Building a superpotential for the Lennard-Jones (12,4) potential, one function at a time

In the continuum in three dimensions, H = −∇² + V(r) (ħ = 1, mass ½), with V(r) = 150(1/(2r¹²) − 3/(2r⁴)). Bound the lowest level E with ℓ = 3 and with ℓ = 6 by factorizing H. Errors are relative to the binding energy.

Bounds are rounded outwards (lower ones down, upper ones up). Errors come from the printed numbers, unless stated otherwise.

For ℓ = 3 and any φ(r), let A = d/dr − 4/r + φ. On reduced radial functions H = A†A + L, where L = V + φ′ + 8φ/r − φ², so E ≥ inf L (Barta), as A†A ≥ 0. If the solution of Au = 0 has a finite norm and energy, it gives the upper bound ⟨L⟩. Maximizing inf L is a convex problem. Of 30 candidate terms, each step adds the one that does best and can be rounded and proved in interval arithmetic, with near ties going to the shorter formula. A few of the others, picked by rank, are compared with it, using unrounded and uncertified optima. The tables give each step's bounds, L at a few radii, and the time to round and prove the lower bound. Errors are measured from the middle of the node count's interval.

1. Alone, r/(25 + r²) leaves an error of 49%. Using r e^(−0.04r²) instead would make it about the same, and using r e^(−0.2r) instead would make it about the same. With φ = 114r/(25 + r²), L = 75/r¹² − 225/r⁴ + 1026/(25 + r²) − 13224r²/(25 + r²)² ≥ −130.3, tightest at r ≈ 1.0.
2. Adding r e^(−4r²) removes 36% of the error. That gain would be 81% as large with 1/r⁶, 11% with 1/r and 6.3% with r/√(0.04 + r²). With φ = 115r/(25 + r²) − 195r e^(−4r²), L = 75/r¹² − 225/r⁴ + 1035/(25 + r²) − 13455r²/(25 + r²)² − 1755e^(−4r²) + 1560r²e^(−4r²) + 44850r²e^(−4r²)/(25 + r²) − 38025r²e^(−8r²) ≥ −115, tightest at r ≈ 0.99 and 5.4.
3. Adding e^(−0.2r) removes 92% of the error. That gain would be about as large with 1/(5 + r), 99.7% with r/(4 + r²) and 26% with 1/r⁶. With φ = 75r/(25 + r²) − 417r e^(−4r²) + 6.94e^(−0.2r), φ′ = −75(5 + r)(r − 5)/(25 + r²)² + 417(8r² − 1)e^(−4r²) − 1.388e^(−0.2r) and L ≥ −89.5, tightest at r ≈ 0.95 and 1.2.
4. Adding 1/r⁶ removes 68% of the error. That gain would be 21% as large with e^(−5r). With φ = 64r/(25 + r²) − 100r e^(−4r²) + 9e^(−0.2r) − 7.33/r⁶, φ′ = −64(5 + r)(r − 5)/(25 + r²)² + 100(8r² − 1)e^(−4r²) − 1.8e^(−0.2r) + 43.98/r⁷ and L ≥ −87.96, tightest at r ≈ 1.1.
5. Adding r e^(−5r) removes 99.6% of the error. That gain would be 99.8% as large with e^(−2r). With φ = 49.6r/(25 + r²) + 15r e^(−4r²) + 11.2384e^(−0.2r) − 8.497/r⁶ − 328.16r e^(−5r), φ′ = −49.6(5 + r)(r − 5)/(25 + r²)² + 15(1 − 8r²)e^(−4r²) − 2.24768e^(−0.2r) + 50.982/r⁷ + 328.16(5r − 1)e^(−5r) and L ≥ −87.2288, tightest at r ≈ 0.88, 1.0 and 1.2.

A validated node count gives −87.2256650 < E < −87.2256649.
step | lower | error | upper | error | L(0.9) | L(0.98) | L(1) | L(1.1) | L(1.2) | time
1 | −130.3 | 49% | ∞ | – | −53.7 | −127.7 | −130.1 | −113.9 | −88.5 | 30 ms
2 | −115 | 32% | ∞ | – | −65.0 | −114.4 | −114.8 | −99.4 | −80.0 | 50 ms
3 | −89.5 | 2.6% | ∞ | – | −81.7 | −89.0 | −88.4 | −88.6 | −89.4 | 0.1 s
4 | −87.96 | 0.84% | −87.202 | 0.027% | −87.70 | −87.47 | −87.50 | −87.95 | −87.23 | 0.1 s
5 | −87.2288 | 0.0036% | −87.2256634 | 1.8×10⁻⁶% | −87.2273 | −87.2271 | −87.2281 | −87.2273 | −87.2283 | 0.3 s

Refitting without one term multiplies the final unrounded error by 31 (r/(25 + r²)), 22 (r e^(−4r²)), 1500 (e^(−0.2r)), 750 (1/r⁶) and 240 (r e^(−5r)). At step 5 the dual optimum (uncertified), the lowest-energy distribution that these terms can't rule out, puts probabilities 0.0615, 0.5424, 0.3943 and 0.0018 at r ≈ 0.8861, 1.028, 1.228 and 2.359. Its ⟨r⟩ ≈ 1.10 and ⟨V⟩ ≈ −119 compare with the true 1.10 and −119.

For ℓ = 6, L = V + φ′ + 14φ/r − φ².

1. Alone, r/(4 + r²) leaves an error of 58%. Using r e^(−0.5r) instead would make it about the same, and using r e^(−0.25r²) instead would make it about the same. With φ = 35r/(4 + r²), L = 75/r¹² − 225/r⁴ + 525/(4 + r²) − 1295r²/(4 + r²)² ≥ −97.7, tightest at r ≈ 1.0. Here u = r⁷ (4 + r²)^(−35/2).
2. Adding r e^(−4r²) removes 82% of the error. That gain would be 86% as large with 1/r⁶. With φ = 45.6r/(4 + r²) − 299r e^(−4r²), L = 75/r¹² − 225/r⁴ + 684/(4 + r²) − 2170.56r²/(4 + r²)² − 4485e^(−4r²) + 2392r²e^(−4r²) + 27268.8r²e^(−4r²)/(4 + r²) − 89401r²e^(−8r²) ≥ −68.6, tightest at r ≈ 0.99 and 2.5. Here u = r⁷ (4 + r²)^(−22.8) exp(−37.375e^(−4r²)).
3. Adding r e^(−5r) removes 70% of the error. That gain would be 99% as large with e^(−2r). With φ = 44r/(4 + r²) − 421r e^(−4r²) + 358r e^(−5r), L = 75/r¹² − 225/r⁴ + 660/(4 + r²) − 2024r²/(4 + r²)² + 5370e^(−5r) − 1790r e^(−5r) − 31504r²e^(−5r)/(4 + r²) − 128164r²e^(−10r) − 6315e^(−4r²) + 3368r²e^(−4r²) + 37048r²e^(−4r²)/(4 + r²) + 301436r²e^(−r(5 + 4r)) − 177241r²e^(−8r²) ≥ −64, tightest at r ≈ 0.97 and 1.2.

A validated node count gives −62.011 < E < −62.010.
step | lower | error | upper | error | L(0.9) | L(0.99) | L(1.1) | L(1.2) | L(2) | time
1 | −97.7 | 58% | 6003 | 9780% | −13.6 | −95.4 | −86.7 | −66.6 | −29.4 | 20 ms
2 | −68.6 | 11% | −60.8 | 2.0% | −42.2 | −68.5 | −64.5 | −61.8 | −64.2 | 50 ms
3 | −64 | 3.2% | −61.56 | 0.73% | −51.1 | −63.8 | −63.2 | −63.9 | −58.7 | 90 ms

At step 3 the dual optimum (uncertified), the lowest-energy distribution that these terms can't rule out, puts probabilities 0.3715 and 0.6285 at r ≈ 0.9672 and 1.197. Its ⟨r⟩ ≈ 1.11 and ⟨V⟩ ≈ −117 compare with the true 1.12 and −116.

These factorizations alone put the excitation energy between 23.2 and 25.7.